The best order of 9 unequal inverse-square repellers in a linear harmonic trap

9 classical particles move on the x axis: 4 of kind A (charge q = 1, trap energy x²), 2 of kind B (charge q = 3, trap energy 0.5x²) and 3 of kind C (charge q = 3, trap energy x²). A pair at distance r adds qq′/r². Find the order in the ground state, and enclose its energy E₀.

Bounds, including the cost of other orders, are rounded outwards (lower ones down, upper ones up), and the closest rival's energy down and its slack up. Percentages come from the printed bounds.

Clusters first. Write each trap energy as kx²/2. The k total 16, so Lagrange's identity bounds the trap energy below by Σ_pairs kk′r²/32, and each pair can be minimized alone.
pair | number | energy | best r | minimum
AA | 6 | (1/8)r² + 1/r² | 1.682 | 0.7071
AB | 8 | (1/16)r² + 3/r² | 2.632 | 0.8660
AC | 12 | (1/8)r² + 3/r² | 2.213 | 1.2247
BB | 1 | (1/32)r² + 9/r² | 4.12 | 1.0607
BC | 6 | (1/16)r² + 9/r² | 3.464 | 1.5000
CC | 3 | (1/8)r² + 9/r² | 2.913 | 2.1213
So E₀ ≥ 42.29. The sum of a triple's three such pair energies has the minimum (certified as below) AAA 2.598 (×4), AAB 2.717 (×12), AAC 3.647 (×18), BAB 2.872 (×4), BAC 3.785 (×24), CAC 4.975 (×12), BCB 4.500 (×3), BCC 5.933 (×6), CCC 7.794 (×1). Each pair lies in 7 triples, and dividing the total by 7 gives E₀ ≥ 46.79. The 126 clusters of 4, divided by 21, give 51.79. The 126 clusters of 5, divided by 35, give 56.65.

In a fixed order each pair energy is convex in x′ − x, so it lies above its tangent at trial positions, a constant force 2qq′/r³. The particles then decouple. With G the net force on one from the others, minimizing kx²/2 − Gx gives E ≥ E_trial − Σ (kx − G)²/(2k) for that whole order. Take BCAAAACCB at −4.17, −2.43, −1.41, −0.76, −0.14, 0.49, 1.39, 2.72, 4.44. For each later particle, a row gives the distance, the pair energy and the force on that particle.
B₁ | 1.74, 2.9727, 3.417 | 2.76, 0.3938, 0.285 | 3.41, 0.258, 0.151 | 4.03, 0.1847, 0.092 | 4.66, 0.1381, 0.059 | 5.56, 0.2911, 0.105 | 6.89, 0.1896, 0.055 | 8.61, 0.1214, 0.028
C₂ | 1.02, 2.8835, 5.654 | 1.67, 1.0757, 1.288 | 2.29, 0.5721, 0.5 | 2.92, 0.3518, 0.241 | 3.82, 0.6168, 0.323 | 5.15, 0.3393, 0.132 | 6.87, 0.1907, 0.056
A₃ | 0.65, 2.3669, 7.283 | 1.27, 0.62, 0.976 | 1.9, 0.277, 0.292 | 2.8, 0.3827, 0.273 | 4.13, 0.1759, 0.085 | 5.85, 0.0877, 0.03
A₄ | 0.62, 2.6015, 8.392 | 1.25, 0.64, 1.024 | 2.15, 0.649, 0.604 | 3.48, 0.2477, 0.142 | 5.2, 0.1109, 0.043
A₅ | 0.63, 2.5195, 7.998 | 1.53, 1.2816, 1.675 | 2.86, 0.3668, 0.256 | 4.58, 0.143, 0.062
A₆ | 0.9, 3.7037, 8.23 | 2.23, 0.6033, 0.541 | 3.95, 0.1923, 0.097
C₇ | 1.33, 5.0879, 7.651 | 3.05, 0.9675, 0.634
C₈ | 1.72, 3.0422, 3.537
particle | G | kx | slack
B₁ | −4.192 | −4.17 | 0.000242
C₂ | −4.777 | −4.86 | 0.00172
A₃ | −3 | −2.82 | 0.00810
A₄ | −1.483 | −1.52 | 0.000342
A₅ | −0.031 | −0.28 | 0.0155
A₆ | 0.746 | 0.98 | 0.0137
C₇ | 2.925 | 2.78 | 0.00526
C₈ | 5.325 | 5.44 | 0.00331
B₉ | 4.487 | 4.44 | 0.00110
The rows' pair energies sum to 4.5494 + 6.0299 + 3.9102 + 4.2491 + 4.3109 + 4.4993 + 6.0554 + 3.0422, and the trap adds 36.6121. The minimum for BCAAAACCB is therefore in [73.209, 73.259].

trial for BCAAAACCB | lower | upper | gap/E₀
equal spacing 1.1 from −4.4, matched to the equilibrium | −157 | 92 | 340%
equilibrium rounded to 0.1 | 62 | 74 | 16%
equilibrium rounded to 0.01 | 73.209 | 73.259 | 0.068%
equilibrium rounded to 0.001 | 73.25700 | 73.25719 | 0.00026%
Measured from the final upper bound, the cluster bounds leave 42%, 36%, 29% and 23%.

The closest rival, BCAAACACB, taken at −4.22, −2.48, −1.46, −0.81, −0.18, 0.68, 1.58, 2.61, 4.34, has the unbalanced forces 0.007, 0.088, −0.18, 0.19, −0.245, 0.121, −0.001, 0.006, 0.014, so it can't go below its energy less its slack, 74.159 − 0.038 = 74.121. Certifying all 636 orders (up to reflection) at their equilibria, in interval arithmetic, took 1.3 s. The table has the lowest 14 and the highest two.
rank | order | spacings | E, at least
1 | BCAAAACCB | 1.74, 1.02, 0.65, 0.62, 0.63, 0.90, 1.33, 1.73 | 73.25718
2 | BCAAACACB | 1.74, 1.02, 0.65, 0.63, 0.86, 0.90, 1.03, 1.73 | 74.159
3 | BCAACAACB | 1.74, 1.02, 0.66, 0.86, 0.86, 0.66, 1.02, 1.74 | 74.47
4 | BACAAACCB | 1.41, 0.97, 0.91, 0.63, 0.63, 0.90, 1.32, 1.72 | 75.75
5 | BBCAAAACC | 1.66, 1.43, 0.93, 0.63, 0.62, 0.64, 0.95, 1.46 | 76.03
6 | BACAACACB | 1.41, 0.96, 0.91, 0.63, 0.86, 0.90, 1.03, 1.73 | 76.75
7 | BACACAACB | 1.41, 0.96, 0.92, 0.87, 0.86, 0.66, 1.01, 1.73 | 77.22
8 | BACCAAACB | 1.40, 0.95, 1.20, 0.86, 0.62, 0.65, 1.01, 1.74 | 77.26
9 | BAACAACCB | 1.39, 0.72, 0.88, 0.87, 0.63, 0.90, 1.32, 1.72 | 77.29
10 | BBACAAACC | 1.67, 1.12, 0.92, 0.87, 0.62, 0.64, 0.95, 1.45 | 77.45
11 | BBCAAACAC | 1.65, 1.43, 0.93, 0.63, 0.62, 0.88, 0.93, 1.15 | 77.83
12 | BBAAAACCC | 1.68, 1.10, 0.67, 0.62, 0.62, 0.87, 1.25, 1.44 | 77.91
13 | BAAACACCB | 1.39, 0.71, 0.65, 0.85, 0.87, 0.92, 1.31, 1.71 | 78.10
14 | BCCAAAABC | 1.72, 1.32, 0.90, 0.62, 0.62, 0.64, 1.00, 1.41 | 78.15
635 | AACBCBCAA | 0.72, 0.84, 1.09, 1.10, 1.10, 1.09, 0.84, 0.72 | 114.51
636 | AACBBCCAA | 0.72, 0.83, 1.09, 1.09, 1.09, 1.11, 0.84, 0.72 | 115.06
The first equilibrium's energy is at most 73.25719. So 73.25718 ≤ E₀ ≤ 73.25719, and the ground state is BCAAAACCB. Any inequivalent order costs at least 0.90 more, about 1.2% of E₀.